The three lowest ³S levels of He, with all forces screened at κ = 0.01

Two electrons move in continuous space around a fixed nucleus of charge 2. In atomic units,
H = p₁²/2 + p₂²/2 − 2exp(−0.01r₁)/r₁ − 2exp(−0.01r₂)/r₂ + exp(−0.01r₁₂)/r₁₂.
The ³S sector has L = 0, even parity and antisymmetry in the positions of 1 and 2. Its continuum starts at E∞, the screened 1s energy of He⁺. Enclose its lowest levels E₁ ≤ E₂ ≤ E₃, relative to the binding energies Bₖ = E∞ − Eₖ, taking the bound on E₄ from a homotopy.

Bounds and the final ranges are rounded outwards (lower ends down, upper ends up), but Ritz values along the path to the nearest. Gaps, shortfalls and margins come from the printed numbers, unless stated otherwise.

The start. Dropping exp(−0.01r₁₂)/r₁₂ leaves H(0), two electrons in −2exp(−0.01r)/r. Counting nodes in interval arithmetic gives −1.9800747518 ≤ E∞ ≤ −1.9800747516. Every other orbital lies above −0.49, and twice that exceeds E∞, so below E∞ one electron stays in 1s. Screening raises a level by between 0 and 0.02:
orbital | Coulomb | screened ≥ | Coulomb + 0.02
2s | −0.500000 | −0.480299 | −0.480000
3s | −0.222222 | −0.202882 | −0.202222
4s | −0.125000 | −0.106151 | −0.105000
5s | −0.080000 | −0.061758 | −0.060000
6s | −0.055556 | −0.038024 | −0.035556
7s | −0.040816 | −0.024082 | −0.020816
8s | −0.031250 | −0.015385 | −0.011250
9s | −0.024691 | −0.009753 | −0.004691
10s | −0.020000 | −0.006035 | 0
11s | −0.016529 | −0.003571 | 0.003471
Adding E∞, the lowest ³S levels of H(0) are at least −2.46038 (1s2s), −2.18296 (1s3s), −2.08623 (1s4s), −2.04184 (1s5s), −2.01810 (1s6s), −2.00416 (1s7s), −1.99546 (1s8s), −1.98983 (1s9s), −1.98611 (1s10s) and −1.98365 (1s11s).

The homotopy. H(t) = H(0) + t exp(−0.01r₁₂)/r₁₂ increases with t, so a lower bound on a level holds for all later t. Each step picks a t at which level j is still under the known bound ρ on level j + 1, and bounds level j by Temple's inequality, Eⱼ ≥ ⟨H⟩ − σ²/(ρ − ⟨H⟩), for a function of 111 terms with variance σ². It starts from H(0)'s level 10, and rounds each bound down:
t | known | ⟨H(t)⟩ | σ² | new
0.265 | E₁₀ ≥ −1.98365 | −1.983785 | 2.02e-8 | E₉ ≥ −1.98394
0.485 | E₉ ≥ −1.98394 | −1.984211 | 5.96e-8 | E₈ ≥ −1.98444
0.69 | E₈ ≥ −1.98444 | −1.984758 | 1.09e-7 | E₇ ≥ −1.98511
0.88 | E₇ ≥ −1.98511 | −1.985491 | 1.69e-7 | E₆ ≥ −1.98594
1 | E₆ ≥ −1.98594 | −1.987545 | 2.67e-7 | E₅ ≥ −1.98772
1 | E₅ ≥ −1.98772 | −1.993753 | 2.98e-6 | E₄ ≥ −1.99425
So the index falls from 10 to 4, and that level's Ritz value at t = 1 is −1.99418.

The lowest Ritz values along the path, in the homotopy's space of 111 terms:
t | E₁ | E₂ | E₃ | E₄ | E₅
0 | −2.46037 | −2.18296 | −2.08622 | −2.04183 | −2.01810
0.25 | −2.37189 | −2.14061 | −2.06238 | −2.02704 | −2.00837
0.5 | −2.28962 | −2.10242 | −2.04125 | −2.01414 | −2.00002
0.75 | −2.21396 | −2.06856 | −2.02294 | −2.00316 | −1.99307
1 | −2.14551 | −2.03929 | −2.00754 | −1.99418 | −1.98755

Temple and Lehmann. Take the bound on E₄ as ρ = −1.99425. No level lies between E₃ and ρ, so (H − E₃)(H + 1.99425) ≥ 0. Any ψ with ⟨H⟩ < −1.99425 and variance σ² then gives E₃ ≥ ⟨H⟩ − σ²/(−1.99425 − ⟨H⟩). Temple's bound uses the third Rayleigh–Ritz function, and Lehmann's the function that maximizes the right-hand side, among
ψ = P(Ω) exp(−2r₁ − 0.33r₂) + P(Ω − 2) exp(−3r₁ − 3r₂) − (1 ↔ 2),
where each P(n) is any polynomial of degree n in r₁, r₂, r₁₂ (absent for n < 0). The table gives the Ritz upper bound, that function's variance, the two lower bounds, and the gap from Lehmann to Ritz.
Ω | terms | Ritz | σ² | Temple | Lehmann | gap/B₃ | seconds
1 | 4 | 0.119 | 2.07 | – | – | – | 0.05
2 | 10 | −1.862 | 0.509 | – | – | – | 0.08
3 | 21 | −2.0058 | 0.00150 | −2.14 | −2.017 | 0.41 | 0.3
4 | 38 | −2.0073 | 5.16e-4 | −2.047 | −2.0085 | 0.044 | 0.5
5 | 63 | −2.00753 | 1.87e-5 | −2.0090 | −2.00768 | 0.0055 | 1
6 | 97 | −2.007543 | 4.95e-6 | −2.00792 | −2.007573 | 0.0011 | 3
7 | 142 | −2.0075443 | 2.49e-7 | −2.007564 | −2.0075486 | 1.6e-4 | 5
8 | 199 | −2.00754433 | 6.56e-8 | −2.0075493 | −2.00754495 | 2.3e-5 | 10
Up to Ω = 2 the Ritz value exceeds −1.99425, so no lower bound is given. At Ω = 3, by the unrounded values, Lehmann gives up about 1.8e-4 in ⟨H⟩ to cut σ² from 0.00150 to 1.29e-4. Interval arithmetic certifies −2.00754495 ≤ E₃ ≤ −2.00754433, and the upper bound gives the scale B₃ ≈ 0.02747.

A certificate of 10 terms:
ψ = (1 − 1.87r₂ − 0.196r₁₂ + 0.399r₂² + 0.0134r₁r₂ − 0.0136r₁r₁₂ + 0.0272r₁₂² − 0.00102r₁₂³ − 0.00167r₂⁴) exp(−2r₁ − 0.33r₂) + (0.699r₂r₁₂) exp(−3r₁ − 3r₂) − (1 ↔ 2)
has ⟨H⟩ ≈ −2.00731 and σ² ≈ 5.46e-5. Subtracting 5.46e-5/0.01306 gives E₃ ≥ −2.0115, which is 0.14 B₃ short of the upper bound. Refitting without each term in turn, with unrounded coefficients, multiplies the shortfall by 5.3, 6.4, 3.3, 6.9, 1.1, 1.1, 2.7, 2.0, 8.5, 1.4.

Uncertified moments of three trial functions for E₃, where a cusp is the mean logarithmic slope of ψ at contact:
function | Ritz, Ω = 3 | Lehmann, Ω = 3 | Ritz, Ω = 8
⟨r₁⟩ = ⟨r₂⟩ | 9.038 | 8.953 | 10.77
⟨r₁₂⟩ | 17.35 | 17.18 | 20.80
⟨1/r₁₂⟩ | 0.08219 | 0.08519 | 0.06455
cusp in r₁ (Kato's value: −2) | −2.006 | −2.000 | −2.000

Level 2. The lower bound on E₃, rounded down, now serves as ρ = −2.0076, with
ψ = P(Ω) exp(−2r₁ − 0.43r₂) + P(Ω − 2) exp(−3r₁ − 3r₂) − (1 ↔ 2).
Ω | terms | Ritz | σ² | Temple | Lehmann | gap/B₂ | seconds
1 | 4 | −1.910 | 0.485 | – | – | – | 0.05
2 | 10 | −2.0386 | 5.05e-4 | −2.055 | −2.0451 | 0.11 | 0.08
3 | 21 | −2.0392 | 1.78e-4 | −2.0449 | −2.0404 | 0.020 | 0.3
4 | 38 | −2.03928 | 9.88e-6 | −2.03960 | −2.03947 | 0.0032 | 0.5
5 | 63 | −2.039288 | 3.32e-6 | −2.03940 | −2.039325 | 6.2e-4 | 1
6 | 97 | −2.0392889 | 7.34e-7 | −2.039313 | −2.0392965 | 1.3e-4 | 3
7 | 142 | −2.03928895 | 1.18e-7 | −2.0392927 | −2.03928984 | 1.5e-5 | 5
8 | 199 | −2.039288961 | 1.36e-8 | −2.03928940 | −2.03928907 | 1.8e-6 | 10
Up to Ω = 1 the Ritz value exceeds −2.0076, so no lower bound is given. At Ω = 2, by the unrounded values, Lehmann gives up about 7.2e-5 in ⟨H⟩ to cut σ² from 5.05e-4 to 2.00e-4. So −2.03928907 ≤ E₂ ≤ −2.039288961, and the upper bound gives the scale B₂ ≈ 0.05921.

A certificate of 9 terms:
ψ = (1 − 1.5r₂ − 0.13r₁₂ + 0.25r₂² + 0.025r₁r₂ − 0.025r₁r₁₂ + 0.014r₁₂² + 0.001r₂³r₁₂ − 0.00055r₂²r₁₂²) exp(−2r₁ − 0.43r₂) − (1 ↔ 2)
has ⟨H⟩ ≈ −2.03926 and σ² ≈ 1.36e-4. Subtracting 1.36e-4/0.03166 gives E₂ ≥ −2.0436, which is 0.073 B₂ short of the upper bound. Refitted without each term in turn, the shortfall grows by factors of 4.6, 5.2, 3.0, 3.7, 1.3, 1.3, 1.9, 1.5, 1.5.

Where the slack in E₂ is. By quadrature, each range of the larger distance holds these shares of the Ritz function's probability and variance:
max(r₁, r₂) | probability at Ω = 6 | σ² at Ω = 2 | σ² at Ω = 6
below 0.2 | < 0.1% | 0.6% | 0.9%
0.2 to 2 | 1.3% | 44.1% | 58.6%
2 to 10 | 37.5% | 45.8% | 35.7%
10 to 30 | 61.2% | 9.5% | 4.7%
above 30 | < 0.1% | < 0.1% | 0.1%

Level 1. The lower bound on E₂, rounded down, now serves as ρ = −2.04, with
ψ = P(Ω) exp(−2r₁ − 0.85r₂) + P(Ω − 2) exp(−3r₁ − 3r₂) − (1 ↔ 2).
Ω | terms | Ritz | σ² | Temple | Lehmann | gap/B₁ | seconds
0 | 1 | −1.88 | 1.08 | – | – | – | 0.03
1 | 4 | −2.134 | 0.0281 | −2.44 | −2.203 | 0.42 | 0.04
2 | 10 | −2.1447 | 0.00271 | −2.171 | −2.1473 | 0.016 | 0.08
3 | 21 | −2.145463 | 3.731e-4 | −2.1491 | −2.14565 | 0.0011 | 0.3
4 | 38 | −2.145511 | 1.08e-5 | −2.14562 | −2.145527 | 9.7e-5 | 0.6
6 | 97 | −2.14551339 | 1.16e-7 | −2.1455145 | −2.14551390 | 3.1e-6 | 3
Up to Ω = 0 the Ritz value exceeds −2.04, so no lower bound is given. At Ω = 2, by the unrounded values, Lehmann gives up about 0.0011 in ⟨H⟩ to cut σ² from 0.00271 to 3.86e-4. So −2.14551390 ≤ E₁ ≤ −2.14551339, and the upper bound gives the scale B₁ ≈ 0.1654.

A certificate of 8 terms:
ψ = (1 + 1.2r₁ + 0.36r₁₂ + r₂² − 0.71r₁r₂ + 0.29r₁r₁₂ + 0.037r₁r₂r₁₂ − 0.0029r₂r₁₂²) exp(−2r₁ − 0.85r₂) − (1 ↔ 2)
has ⟨H⟩ ≈ −2.14367 and σ² ≈ 4.06e-4. Subtracting 4.06e-4/0.10367 gives E₁ ≥ −2.1476, which is 0.013 B₁ short of the upper bound. Refitted without each term in turn, the shortfall grows by factors of 5.8, 5.0, 7.0, 1000, 7.1, 2.7, 1.7, 1.1.

What mattered for E₁. With the space at Ω = 4 restricted in one way at a time, the unrounded bounds lie this far from the unrounded Ritz value at Ω = 6, in units of B₁:
restriction | terms | Ritz above | Lehmann below
full space | 38 | 8.9e-6 | 8.1e-5
without exp(−3r₁ − 3r₂) | 35 | 1.2e-5 | 1.4e-4
no r₁₂ in P | 17 | 0.0059 | 0.12
even powers of r₁₂ in P | 24 | 3.3e-4 | 0.026
P linear in r₁₂ | 28 | 5.5e-5 | 0.0034
P quadratic in r₁₂ | 34 | 1.0e-5 | 2.3e-4

What the starting level buys:
start at t = 0 | steps in t | E₄ ≥ | margin over E₃'s upper bound, in B₃
E₄ ≥ −2.04184 | none | −2.04184 | too low
E₅ ≥ −2.0181 | 0.405 | −2.01939 | too low
E₆ ≥ −2.00416 | 0.355, 0.685 | −2.00661 | 0.034
E₇ ≥ −1.99546 | 0.325, 0.615, 0.885 | −1.99877 | 0.32
E₈ ≥ −1.98983 | 0.3, 0.56, 0.805, 1 | −1.99446 | 0.48
E₉ ≥ −1.98611 | 0.28, 0.52, 0.74, 0.95, 1 | −1.99428 | 0.48
E₁₀ ≥ −1.98365 | 0.265, 0.485, 0.69, 0.88, 1, 1 | −1.99425 | 0.48

What follows. One unit of energy is about 27.211 eV, and the approximate values come from the lower ends. The last 2 columns show how far each lower bound falls short of the best upper one, divided by that level's scale.
k | Bₖ | ≈ Bₖ in eV | H(0) | Lehmann
1 | 0.16543863 to 0.16543915 | 4.50 | 1.9 | 3.1e-6
2 | 0.059214209 to 0.059214319 | 1.61 | 2.4 | 1.8e-6
3 | 0.02746957 to 0.02747020 | 0.747 | 2.9 | 2.3e-5
The fourth ³S level is bound by at most 0.015.